Density-matrix conditions for a 3×3 torus in the Hubbard model

The nine sites have one orbital each, and the 18 bonds are 1–2–3, 4–5–6, 7–8–9, 1–3, 1–4, 1–7, 2–5, 2–8, 3–6, 3–9, 4–6, 4–7, 5–8, 6–9 and 7–9. The Hamiltonian is H = −t Σ hᵢⱼ + U Σ nᵢ↑nᵢ↓, where hᵢⱼ = Σσ (c†ᵢσ cⱼσ + h.c.) hops along a bond. Here t = 1 and U = 12, so energies are in units of t.

We bound E₀, the lowest energy of this finite lattice model with eight electrons and any spin, by minimizing ⟨H⟩ under conditions that every two-electron density matrix obeys. The dual solutions are verified in interval arithmetic.

Bounds are rounded outwards (lower ones down, upper ones up, after a tiny safety margin that can shift even round values). Gaps, gains and their percentages come from the printed numbers.

The one-electron levels are −4, −1 (four times) and 2 (four times), so eight free electrons leave an open shell, with six in the four orbitals at −1. The best determinant found, which breaks spin symmetry with |n↑ − n↓| up to 0.95, gives E₀ ≤ −4.226 and a Lanczos vector of spin 0 over 15,876 determinants gives E₀ ≤ −6.225, a correlation energy of 1.999.

Averaged over spin rotations and the 72 permutations of the sites that preserve H, the one- and two-electron density matrices have 48 distinct entries, which fix ⟨H⟩ and are tied by ⟨Σnᵢ⟩ = 8 and ⟨c†c(Σnᵢ − 8)⟩ = 0. Condition D asks for ⟨A†A⟩ ≥ 0 for every combination A of products cc, which gives blocks of 45 singlet and 36 triplet pairs. Alone, it lets all 28 electron pairs take the ground state of two electrons with the one-body terms divided by 7. That energy is at least −1.0273 for a singlet and −0.7143 for a triplet, so E₀ ≥ 28×(−1.0273) = −28.7644. This puts 7.15 electrons in one orbital.

Q does the same for c†c†, and G for c†c less a constant, with 81 charge and 81 spin operators. T1 and T2 ask for ⟨A†A + AA†⟩ ≥ 0 with A made of ccc or of c†cc, in which three-electron terms cancel; T2 has 729 spin-½ and 324 spin-3/2 operators. Symmetry splits the blocks further.

conditions | largest block | seconds | E₀ ≥ | gap/correlation energy
DQ | 17 | 0.07 | −10.575 | 218%
DG | 25 | 0.1 | −8.224 | 100%
DQG | 25 | 0.2 | −8.161 | 97%
DQG + T1 | 64 | 0.5 | −7.388 | 58%
DQG + T2 terms within a bond | 40 | 0.2 | −8.048 | 91%
DQG + T2 terms on any two sites | 67 | 0.3 | −7.735 | 76%
DQG + T1 + T2 | 196 | 5.0 | −7.051 | 41%

The optima found violate the missing conditions by these lowest eigenvalues, for A with a unit vector of coefficients over distinct products of spin orbitals.

optimum | Q (singlet, triplet) | G (charge, spin) | T1 (spin ½, 3/2) | T2 (spin ½, 3/2)
D | −2.7, −2.7 | −2.4, −21 | −2.8, −2.8 | −21, −21
DQ | imposed | −0.38, −0.53 | −0.13, −0.088 | −0.53, −0.55
DG | −0.033, ≥ 0 | imposed | −0.075, −0.056 | −0.13, −0.076
DQG | imposed | imposed | −0.071, −0.031 | −0.12, −0.086
DQG + T1 | imposed | imposed | imposed | −0.033, −0.041

A most violated T2 operator at the DQG optimum has 1%, 43% and 56% of its weight on one, two and three sites. Of the 1.110 that T1 and T2 gain together, T1 alone brings 70% and T2 within bonds 10%. Taking one block out of DQG lowers its unrounded bound by 1.670 for D's singlets, 0.363 for G's spin block, 0.062 for Q's singlets, 0.056 for D's triplets and 0.052 for G's charge block, and by under 0.001 for Q's triplets. Some of the uncertified optimal moments compare with the symmetry-averaged trial state's as follows.

moment | DQ | DQG | all five | trial state
⟨n₁↑n₁↓⟩ | 0.007 | 0.012 | 0.019 | 0.022
⟨h₁₂⟩ | 0.630 | 0.528 | 0.508 | 0.477
⟨S₁·S₂⟩ | −0.330 | −0.175 | −0.177 | −0.203
natural occupation 3 | 1.367 | 1.252 | 1.233 | 1.232
natural occupation 4 | 1.367 | 1.252 | 1.233 | 1.232
natural occupation 5 | 1.367 | 1.252 | 1.233 | 1.232
natural occupation 6 | 0.177 | 0.311 | 0.335 | 0.360

As the electron number N varies, the first three rungs give these lower bounds.

N | best determinant | trial spin | E₀ ≤ | DQ | DG | DQG | last gap/correlation energy
4 | −7.326 | 1 | −8.477 | −9.561 | −9.013 | −9.012 | 46%
5 | −7.999 | 3/2 | −8.774 | −10.320 | −9.722 | −9.691 | 118%
6 | −6.932 | 2 | −8.833 | −10.941 | −10.051 | −9.965 | 60%
7 | −5.655 | 1/2 | −7.497 | −11.102 | −9.625 | −9.499 | 109%
8 | −4.226 | 0 | −6.225 | −10.575 | −8.224 | −8.161 | 97%
9 | −1.994 | 1/2 | −2.727 | −7.504 | −4.614 | −4.495 | 241%
10 | 7.888 | 0 | 6.202 | 0.698 | 2.022 | 3.848 | 140%